(A + E)⊗e pseudo-Jahn–Teller model with anharmonicity: lowest level of a sector

A level |s⟩ (σz = −1) and two degenerate levels |i⟩ (σz = +1) are mixed by two degenerate vibrations aᵢ. Their number of quanta, N = Σaᵢ†aᵢ, has no cut-off, and in units of one quantum
H = N + σz + 0.1N(N − 1) + Σᵢ(|s⟩⟨i| + |i⟩⟨s|)(aᵢ + aᵢ†).
Enclose the lowest energy E among the states that H connects to |s⟩ with no quanta.

Bounds are rounded outwards (lower ones down, upper ones up). Gaps, misses and percentage errors come from the printed numbers.

Rotations and reflections leave one state for each N: (Σaᵢ†²)ʲ on the starting state for N = 2j, and Σaᵢ†|i⟩⟨s| on that for N = 2j+1. Raising an |s⟩ state gives Σaᵢaᵢ† = N + 2 as the squared norm, and lowering it gives N. In this chain d(n) = ⟨n|H|n⟩ and β(n) = ⟨n−1|H|n⟩², counting sites from 0.
d(2j) = 2j − 1 + 0.1(2j)(2j−1) = 0.4j² + 1.8j − 1, β(2j) = 2j.
d(2j+1) = (2j+1) + 1 + 0.1(2j+1)(2j) = 0.4j² + 2.2j + 2, β(2j+1) = 2j+2.
Thus d = −1, 2, 1.2, 4.6, 4.2, 8, 8, 12.2, … and β = 0, 2, 2, 4, 4, 6, 6, 8, ….

For any weight q > 0, a link can lower the energy by at most qψ(n)² + (β/q)ψ(n−1)², by a completed square. So H ≥ diag R, with R(n) = d(n) − q(n) − β(n+1)/q(n+1) and q(0) = 0. The weights q(2j) = 2j and q(2j+1) = 1.25(2j+2) give
R(2j) = 0.4j² + 1.8j − 1 − 2j − 0.8 = 0.4j² − 0.2j − 1.8,
R(2j+1) = 0.4j² + 2.2j + 2 − 1.25(2j+2) − 1 = 0.4j² − 0.3j − 1.5.
So R = −1.8, −1.5, −1.6, −1.4, −0.6, … and E ≥ R(0) = −1.8.

Now keep sites 0 to 5 exact. For the tail, q(2j) = 1.25(2j) and q(2j+1) = 1.25(2j+2) give
R(2j) = 0.4j² + 1.8j − 1 − 1.25(2j) − 0.8 = 0.4j² − 0.7j − 1.8,
R(2j+1) = 0.4j² + 2.2j + 2 − 1.25(2j+2) − 0.8 = 0.4j² − 0.3j − 1.3.
Beyond site 5, R(n) ≥ R(6) = −0.3 ≥ x = −1.715, so there the pivots of H − x, eliminated inwards by p(n) = d(n) − x − β(n+1)/p(n+1), are at least q(n). From q(6) = 7.5, rounding down:
p(5): 9.715 − 6/7.5 → 8.915
p(4): 5.915 − 6/8.915 → 5.241
p(3): 6.315 − 4/5.241 → 5.551
p(2): 2.915 − 4/5.551 → 2.194
p(1): 3.715 − 2/2.194 → 2.803
p(0): 0.715 − 2/2.803 → 0.001
All are positive, so E ≥ −1.715. The state ψ = (50, −25, 16, −6, 2, −1) has Σψ² = 3422 and Σdψ² = −2500 + 1250 + 307.2 + 165.6 + 16.8 + 8 = −752.4, and the links subtract 2(1250√2 + 400√2 + 96√4 + 12√4 + 2√6) ≥ 5108.7, so ⟨H⟩ ≤ (−752.4 − 5108.7)/3422 ≤ −1.712.

The coupling lowers the level by S = d(0) − E ≈ 0.714. Each row is a separate certificate, whose pivots keep more digits than the worked ones.
last site kept | lower (pivots) | upper (chain cut there) | gap/S | time
1 | −2.10 (tail) | −1.56 | 0.76 | 3 ms
2 | −1.721 | −1.672 | 0.069 | 4 ms
3 | −1.7142 | −1.7073 | 0.0097 | 4 ms
5 | −1.713807 | −1.713726 | 1.1e-4 | 4 ms
6 | −1.7137930 | −1.7137870 | 8.4e-6 | 3 ms
8 | −1.713791346 | −1.713791334 | 1.7e-8 | 4 ms
(tail): set by the least R further out.

The bound −1.8 misses by 12% of S, of which 89% is ⟨R⟩ − R(0) and 11% the dropped squares. Uncertified, ⟨N⟩ ≈ 0.375 and ⟨σz⟩ ≈ −0.610.

Second-order perturbation theory about site 0 gives −1 − 2/3 ≈ −1.6667, which is too high by 6.6% of S. Fourth order adds (2/3²)(2/3 − 2/2.2) ≈ −0.0539, and the sum, −1.7206, is too low by 0.95% of S.

With the couplings scaled by λ, new round weights, and the miss and S taken from each row's upper bound:
λ | bound from the least R | E | its miss/S
0.25 | −1.05000 | [−1.04188, −1.04187] | 19%
0.5 | −1.2000 | [−1.1700, −1.1699] | 18%
1.5 | −2.800 | [−2.674, −2.673] | 7.6%
2 | −4.500 | [−3.990, −3.989] | 17%
3 | −7.800 | [−7.354, −7.353] | 7.0%